The magnetization curve of a spin-½ Heisenberg strip with three sites, one triangle and two squares per cell

Each cell n ∈ ℤ has spins aₙ, bₙ and cₙ of length ½ (ħ = 1), and

H = H₀ − h Sᶻ_total, with H₀ = Σₙ [aₙ·cₙ + aₙ·aₙ₊₁ + aₙ·bₙ₊₁ + bₙ·cₙ₊₁ + cₙ·bₙ₊₁ + cₙ·aₙ₊₂].

Bound M, the ground state's Sᶻ per cell, for h ≥ 0.

Bounds on energies, M and h are rounded outwards (lower ones down, upper ones up). Widths come from the printed bounds.

Let e(h) be the ground-state energy per cell. At h = 2.8, the translates of

K = a₂·c₂ + a₂·a₃ + a₂·b₃ + b₁·c₂ − 0.06 c₁·b₂ + 1.06 c₂·b₃ + c₁·a₃ − 1.66 aᶻ₂ − 1.14 aᶻ₃ − 1.18 bᶻ₁ − 1.62 bᶻ₃ − 0.82 cᶻ₁ − 1.98 cᶻ₂

add up to H. The lowest sectors of K begin at −3.313 for total Sᶻ = ½ (35 states), −3.329 for 3/2 (21), −3.3391 for 5/2 (7) and −2.7 for 7/2 (1). So e(2.8) ≥ −3.340.

Below, L ≤ e comes in the same way from clusters of up to ten spins, with the best added operator that cancels between translates. These are separate certificates, which are not printed, and L(2.8) = −3.082 improves on the bound from K. A matrix-product state with ⟨H₀⟩ ≤ ε and magnetization m (both rounded safely) gives e ≤ U = ε − hm, rounded up. Reversing all spins shows that M ≥ 0 for h > 0. A ground state at h is a trial state at h′, so (h′ − h)M ≤ U(h) − L(h′), and the best h′ on each side gives the last column. A cluster certificate proves M = 1.5 for h > 4.001.

h | ε | m | U | L | proved M
0 | −1.6134 | 0 | −1.6134 | −1.779 | within ±0.33
0.4 | −1.5685 | 0.1991 | −1.6481 | −1.802 | 0 to 0.46
0.8 | −1.5062 | 0.3045 | −1.7498 | −1.875 | 0 to 0.56
1.2 | −1.3895 | 0.4194 | −1.8927 | −2.009 | 0.11 to 0.69
1.6 | −1.2248 | 0.5393 | −2.0876 | −2.196 | 0.26 to 0.79
2 | −0.9035 | 0.7199 | −2.3433 | −2.438 | 0.41 to 0.93
2.4 | −0.573 | 0.87 | −2.661 | −2.716 | 0.58 to 1.06
2.8 | −0.155 | 1.0308 | −3.0412 | −3.082 | 0.81 to 1.19
3.2 | 0.2276 | 1.1588 | −3.4805 | −3.517 | 0.99 to 1.28
3.6 | 0.5854 | 1.2641 | −3.9653 | −4.006 | 1.12 to 1.34
4 | 1.50001 | 1.5 | −4.49999 | −4.50001 | 1.23 to 1.5
4.4 | 1.5 | 1.5 | −5.1 | −5.1 | 1.5

The trial magnetization rises at every step of this grid until it saturates.

At h = 2, the rows 1.2 and 2.8 give (−2.009 + 2.3433)/0.8 ≤ M ≤ (−2.3433 + 3.082)/0.8. That interval depends on the cluster (a run of sites in the order a₁, b₁, c₁, a₂, …) as follows.

best of up to three clusters of each length, by the sum of both L | L(1.2) | L(2.8) | M(2) | width, as a part of saturation | time
a₁…a₃ | −2.395 | −3.148 | 0 to 1.01 | 67% | 0.2 s
c₁…a₄ | −2.305 | −3.113 | 0.04 to 0.97 | 62% | 0.4 s
c₁…b₄ | −2.091 | −3.109 | 0.31 to 0.96 | 43% | 1 s
first table (up to 10 spins) | −2.009 | −3.082 | 0.41 to 0.93 | 35% | 11 s

The rounded table can't prove an exactly flat plateau, but it limits how wide one can be. A state of magnetization M has ⟨H₀⟩ ≥ L + hM for every row of the first table. To be a ground state it must lie at or below every trial energy, which is possible only between the fields listed here for chosen values of M.

M | ⟨H₀⟩ ≥ | lowest h | highest h
0 | −1.779 | 0 | (−1.5062 + 1.779)/0.3045 ≤ 0.90
1/2 | −1.396 | (−1.396 + 1.5685)/(0.5 − 0.1991) ≥ 0.57 | (−0.573 + 1.396)/(0.87 − 0.5) ≤ 2.23
1 | −0.282 | (−0.282 + 0.573)/(1 − 0.87) ≥ 2.23 | (0.2276 + 0.282)/(1.1588 − 1) ≤ 3.21